Exact dimer ground states of a spin-(3/2, 3/2, ½) chain with one dimer and a lone spin per cell

Each cell n ∈ ℤ has spins aₙ, bₙ and cₙ of lengths 3/2, 3/2 and ½ (ħ = 1), in that order. With Tₙ = aₙ + bₙ,

H = D + λV, D = Σₙ 0.5 Tₙ², V = Σₙ [bₙ·Tₙ₊₁ + cₙ·Tₙ₊₁ + aₙ₊₁·Tₙ].

Singlets on these dimers have energy 0. Bracket the range −λ₋ ≤ λ ≤ λ₊ in which no state is lower.

Bounds are rounded outwards (lower ones down, upper ones up), but values after ≈ are rounded to the nearest. Percentages come from the printed bounds.

If C is a spin, or a sum of spins, outside a dimer of total spin T, and has length at most ℓ, then −r T²/2 ≤ C·T ≤ ℓ T²/2, with r = 1 for ℓ = ½ and ℓ + 1 otherwise, the triplet being the worst case. H ≥ 0 as long as each dimer's term in D pays for its terms in λV.

For λ > 0, the terms of V, grouped by dimer, obey (bₙ₋₁ + cₙ₋₁ + aₙ₊₁)·Tₙ ≥ −(9/2) Tₙ²/2, so λ₊ ≥ 2/9.

Any state with ⟨λV⟩ < 0 wins once |λ| > ⟨D⟩/|⟨V⟩|. Trial states that gained little or nothing are left out. As a product state that repeats every two cells, couple b₁ + c₁ (spin 2) with a₂ to total spin ½, pointing down, so that ⟨b₁·a₂⟩ = −27/8, ⟨c₁·a₂⟩ = −9/8, ⟨bᶻ₁⟩ = −3/4, ⟨cᶻ₁⟩ = −1/4 and ⟨aᶻ₂⟩ = 1/2; likewise b₂ + c₂ with a₃, pointing up. Per cell this has ⟨D⟩ = 33/8 and ⟨V⟩ = −71/8, so λ₊ ≤ 33/71 ≈ 0.4648. The best state of a finite run, with singlets and unpolarized lone spins elsewhere, gives λ₊ ≤ 0.4138 on a₁…b₂ (total spin ½) and 0.3564 on c₁…b₃ (0). Matrix-product states of bond dimension χ give λ₊ ≤ 1.8240/5.3305 ≤ 0.3422 (χ = 4), 0.8180/2.9575 ≤ 0.2766 (χ = 8), 0.6464/2.4354 ≤ 0.2655 (χ = 16) and 0.6381/2.4188 ≤ 0.2639 (χ = 32). Sharing each term among its copies in a cluster, equally or optimally, gives these lower bounds on λ₊:

best cluster tried of each length | equal shares | optimized | short of 0.2639 by | time
a₁…b₂ | 0.206 | 0.211 | 20% | 0.05 s
b₁…a₃ | 0.222 | 0.222 | 16% | 0.06 s
b₁…b₃ | 0.206 | 0.231 | 12% | 0.8 s
b₁…c₃ | 0.206 | 0.231 | 12% | 4 s

So 0.231 ≤ λ₊ ≤ 0.2639. The lower bound comes from the row b₁…b₃, and the upper from the state with χ = 32, by separate certificates that are not printed.

For λ < 0, the terms of −V, grouped by dimer, obey −(bₙ₋₁ + cₙ₋₁ + aₙ₊₁)·Tₙ ≥ −(7/2) Tₙ²/2, so λ₋ ≥ 2/7. H is also the sum of the translates of

0.2 T₁² + 0.3 T₂² + λ[b₁·T₂ + c₁·T₂ + a₂·T₁],

which on a₁…b₂ first turns negative at |λ| = 0.4095 for total spin ½, 0.3067 for 3/2, 0.3621 for 5/2 and 0.4185 for 7/2 (and no sooner for any other), so λ₋ ≥ 0.306.

As a product state that repeats every cell, point a₁, b₁, c₁ up. Per cell this has ⟨D⟩ = 6 and ⟨V⟩ = 21/2, so λ₋ ≤ 4/7 ≈ 0.5714. Finite runs give λ₋ ≤ 0.5414 on c₁…b₃ (total spin 2). Matrix-product states give λ₋ ≤ 2.7653/6.0111 ≤ 0.4601 (χ = 4), 1.3861/3.5475 ≤ 0.3908 (χ = 8), 0.6109/1.7188 ≤ 0.3555 (χ = 16) and 0.5873/1.6803 ≤ 0.3496 (χ = 32). The shares printed above for a₁…b₂ are rounded, so its optimized bound below is higher. Clusters give these lower bounds on λ₋:

best cluster tried of each length | equal shares | optimized | short of 0.3496 by | time
a₁…b₂ | 0.302 | 0.307 | 12% | 0.06 s
c₁…b₃ | 0.309 | 0.309 | 12% | 0.08 s
b₁…b₃ | 0.273 | 0.311 | 11% | 0.6 s
b₁…c₃ | 0.273 | 0.311 | 11% | 3 s

So 0.311 ≤ λ₋ ≤ 0.3496. The lower bound comes from the row b₁…b₃, and the upper from the state with χ = 32, by separate certificates that are not printed.